Ranking seven arrangements of BHeH⁶⁺ at R = 1 bohr

Two electrons move in the continuum around fixed charges Z = 5, 2 and 1. In atomic units Ĥ is the sum of h = −∇²/2 − ΣZ/r for each electron and the Coulomb energies among the electrons and among the centres. With R = 1, the shapes are:
(a) B, H and He lie on a line in that order, with spacings R and 3R/2 (C∞v)
(b) B, He and H lie on a line in that order, with spacings R and 3R/2 (C∞v)
(c) H, He and B lie on a line in that order, with spacings R and 2R (C∞v)
(d) H, B and He lie on a line in that order, with spacings R and 2R (C∞v)
(e) He, H and B lie on a line in that order, with spacings R and 2R (C∞v)
(f) He, B and H lie on a line in that order, with spacings R and 2R (C∞v)
(g) B, H and He lie on a line in that order, with spacings R and 2R (C∞v)
How are their lowest singlets and triplets ordered?

Bounds are rounded outwards (lower ones down, upper ones up). Widths come from the printed bounds.

Each shape's own Coulomb energy, and certified bounds on its lowest one-electron levels, are:

shape | centres' energy | lower bounds on the levels of h
(a) | 5/1 + 2/1.5 + 10/2.5 ≈ 10.333 | 1σ −14.310, 2σ −5.807, 1π −4.757
(b) | 10/1 + 2/1.5 + 5/2.5 ≈ 13.333 | 1σ −14.924, 2σ −7.251, 1π −5.249
(c) | 2/1 + 10/2 + 5/3 ≈ 8.667 | 1σ −13.836, 2σ −5.583, 3σ −4.523
(d) | 5/1 + 10/2 + 2/3 ≈ 10.667 | 1σ −14.503, 2σ −5.490, 3σ −5.200
(e) | 2/1 + 5/2 + 10/3 ≈ 7.833 | 1σ −13.669, 2σ −5.013, 3σ −4.505
(f) | 10/1 + 5/2 + 2/3 ≈ 13.167 | 1σ −15.017, 2σ −7.019, 1π −5.280
(g) | 5/1 + 2/2 + 10/3 ≈ 9.333 | 1σ −14.179, 2σ −5.524, 1π −4.622

The electrons' repulsion is positive, so filling those levels gives a lower bound, called bare. Bazley's bound restores part of the repulsion, by the Cauchy–Schwarz inequality 1/r₁₂ ≥ (Q r₁₂ Q)⁻¹ on a set Q of orbital pairs. Correlated Gaussians give the upper bound. If that lies below Bazley's bound ρ on the next level of the same symmetry (or a later one, if several are treated together), their residual, weighted by the inverse kinetic energy, gives a third lower bound (Temple and Lehmann). The lowest singlet has no node and so is totally symmetric, while for other spins the lower bounds are taken over every symmetry and Gaussians are tried in the likeliest. The leading configurations' weights are uncertified. Energies below include the centres' own, unrounded. Each enclosure's width is divided by the difference between the table's highest and lowest upper bounds, and braces group overlapping enclosures.

singlet | lowest found | bare | Bazley | best enclosure | width
(a) | ¹Σ⁺ (1σ)² 98% | −18.287 | −15.529 | [−15.3168422, −15.3168269] | 0.00051%
(b) | ¹Σ⁺ (1σ)² 98% | −16.515 | −13.781 | [−13.5587272, −13.5586900] | 0.0013%
(c) | ¹Σ⁺ (1σ)² 99% | −19.006 | −16.333 | [−16.0349108, −16.0348915] | 0.00065%
(d) | ¹Σ⁺ (1σ)² 98% | −18.340 | −15.603 | [−15.3684187, −15.3684001] | 0.00063%
(e) | ¹Σ⁺ (1σ)² 98% | −19.505 | −16.741 | [−16.53328076, −16.53327082] | 0.00033%
(f) | ¹Σ⁺ (1σ)² 98% | −16.868 | −14.133 | [−13.9070636, −13.9070325] | 0.0010%
(g) | ¹Σ⁺ (1σ)² 98% | −19.025 | −16.260 | [−16.0472710, −16.0472558] | 0.00051%

So (e) < (g) < (c) < (d) < (a) < (f) < (b), with (e) the lowest of these by at least 0.48599982. Of 21 comparisons with the upper bounds, the bare bounds settle 1, Bazley's 19 and the best 21. Without the centres' energy the order is (f) < (b) < (d) < (a) < (g) < (c) < (e).

triplet | lowest found | bare | Bazley | best enclosure | width
(a) | ³Σ⁺ 1σ 2σ 92% | −9.784 | −8.857 | [−8.849172, −8.848384] | 0.030%
(b) | ³Σ⁺ 1σ 2σ 99% | −8.842 | −7.797 | [−7.784546, −7.784412] | 0.0052%
(c) | ³Σ⁺ 1σ 2σ 97% | −10.753 | −10.180 | [−10.172754, −10.172519] | 0.0091%
(d) | ³Σ⁺ 1σ 2σ 60% | −9.327 | −8.428 | [−8.42170, −8.41983] | 0.072%
(e) | ³Σ⁺ 1σ 2σ 89% | −10.849 | −10.377 | [−10.374152, −10.373828] | 0.013%
(f) | ³Σ⁺ 1σ 2σ 99% | −8.870 | −7.798 | [−7.784810, −7.784674] | 0.0053%
(g) | ³Σ⁺ 1σ 2σ 95% | −10.370 | −9.371 | [−9.356579, −9.355736] | 0.033%

So (e) < (c) < (g) < (a) < (d) < (f) < (b), with (e) the lowest of these by at least 0.201074. Of 21 comparisons with the upper bounds, the bare bounds settle 13, Bazley's 20 and the best 21. Without the centres' energy the order is (b) < (f) < (a) < (d) < (c) < (g) < (e).